Quantum free energy of an octic well at T = 1/4

With ħ and Boltzmann's constant 1, H = p²/2 + V on the whole line, and V = (1/8)x⁸ − 2x². Bound F = −T ln Z, where Z = tr e^(−H/T).

Bounds are rounded outwards (lower ones down, upper ones up), and the gaps between them come from the printed numbers, unless stated otherwise.

Take a Gaussian state centred at 6/7 with variances 1/7 in x and 7/4 in p. By Wick, ⟨x⁸⟩ ≈ 5.1343 and ⟨x²⟩ ≈ 0.87755, so ⟨H⟩ ≈ 0.8750 + 0.6418 − 1.7551 ≈ −0.2383. The variances' product is (n + ½)² = 1/4, and that Bose occupation n gives the entropy S = (n + 1)ln(n + 1) − n ln n = 0. Any state has ⟨H⟩ − TS ≥ F (Gibbs–Bogoliubov), so F ≤ −0.2383.

Oscillator states |n⟩ of frequency 7/2 about 7/8 have ⟨H⟩ ≈ 0.0036443n⁴ + 0.16354n³ + 0.88065n² + 2.5825n − 0.23794, whose lowest values are −0.238, 3.392, 9.816, 20.146, 35.582. By Peierls's inequality their Boltzmann factors sum to at most Z, so all those with n ≤ 39 together give F ≤ −0.2379.

From below, V = (173281/2000000)x² − 2015694723/800000000 + P with P = ((1/8)x⁴ + (161/400)x² + 77763/80000)(x² − 161/100)² ≥ 0. Dropping P lowers every level, and leaves a harmonic well with floor −2.51962 and ω² = 173281/1000000. The floor plus T ln(2 sinh(ω/2T)), about −2.51962 + 0.15571, gives F ≥ −2.3640.

Golden–Thompson, tr e^(A+B) ≤ tr e^A e^B, puts F above its classical value: Z ≤ √(T/2π) ∫e^(−V/T). The first factor is 0.19947, and interval arithmetic puts the integral at most 7317.1, so F ≥ −1.8215. Keeping ω²x²/2 with the kinetic energy, for ω = 1/2, Mehler's kernel gives Z ≤ √(ω/(2π sinh(ω/T))) ∫exp((κx² − V)/T) with κ = ω²/2 − Tω tanh(ω/2T) ≈ 0.02980. The first factor is 0.14813, and with κ unrounded the integral is at most 8771.5, so F ≥ −1.7924.

Jensen's inequality for paths about their centroid (Feynman–Hibbs) smears V with variance 1/(12T) = 1/3 into (1/8)x⁸ + (7/6)x⁶ + (35/12)x⁴ − (1/18)x² − 109/216. The same formula then bounds Z from below, with an integral of at least 7.337, so F ≤ −0.0952. Binding paths to their centroid with frequency ω = 7/2 (Feynman–Kleinert) cuts the variance to v = (T/ω²)(u coth u − 1) ≈ 0.1224492, where u = ω/2T, and adds T ln(sinh u/u) − ω²v/2 ≈ 0.340234. The potential is then about 0.1250x⁸ + 0.4286x⁶ + 0.3936x⁴ − 1.904x² + 0.09829. Unrounded, it gives an integral of at least 28.00, so F ≤ −0.4300.

Another split, picked for its gap in a larger basis, is V = (1327/1024)x² − 151875/32768 + P with P = ((1/8)x⁴ + (15/32)x² + 675/512)(x² − 15/8)². Now keep P, and let Π project on the harmonic well's lowest states. The levels of ΠHΠ bound F from above. Replacing P by the smaller PΠ(ΠPΠ)⁻¹ΠP (Bazley–Fox) bounds it from below, and changes only finitely many harmonic levels, so the rest sum exactly. Gaps are relative to the estimated mean energy above V's minimum, Δ ≈ 1.81.
states | F ≥ | F ≤ | gap/Δ | time
2 | −1.465 | −0.123 | 74% | <0.01 s
4 | −1.180 | −0.256 | 51% | <0.01 s
6 | −0.960 | −0.548 | 23% | <0.01 s
8 | −0.752 | −0.580 | 9.5% | <0.01 s
12 | −0.700 | −0.645 | 3.0% | <0.01 s
16 | −0.677 | −0.659 | 0.99% | <0.01 s
24 | −0.6699 | −0.6675 | 0.13% | <0.01 s
32 | −0.66881 | −0.66835 | 0.025% | <0.01 s
With 24 states the first levels lie in [−0.634, −0.631], [−0.172, −0.168], [1.93, 1.95], [4.30, 4.33], [7.25, 7.34]. With the first split, 12 states would leave an unrounded gap of 102% of Δ.

These are the bounds on F over a range of temperatures, with each simple method's parameters chosen anew.
T | harmonic: F ≥ | classical: F ≥ | Mehler: F ≥ | 32 states | Gaussian: F ≤ | Peierls: F ≤ | Hibbs: F ≤ | Kleinert: F ≤
1 | −3.099 | −1.698 | −1.664 | [−1.171, −1.170] | −0.390 | −0.575 | −1.044 | −1.095
1/2 | −2.553 | −1.639 | −1.612 | [−0.802, −0.800] | −0.238 | −0.243 | −0.464 | −0.646
1/4 | −2.364 | −1.822 | −1.793 | [−0.669, −0.668] | −0.238 | −0.237 | −0.095 | −0.430
1/8 | −2.312 | −2.012 | −1.981 | [−0.636, −0.634] | −0.238 | −0.238 | 1.727 | −0.329
1/16 | −2.304 | −2.153 | −2.115 | [−0.633, −0.631] | −0.238 | −0.238 | 39.161 | −0.282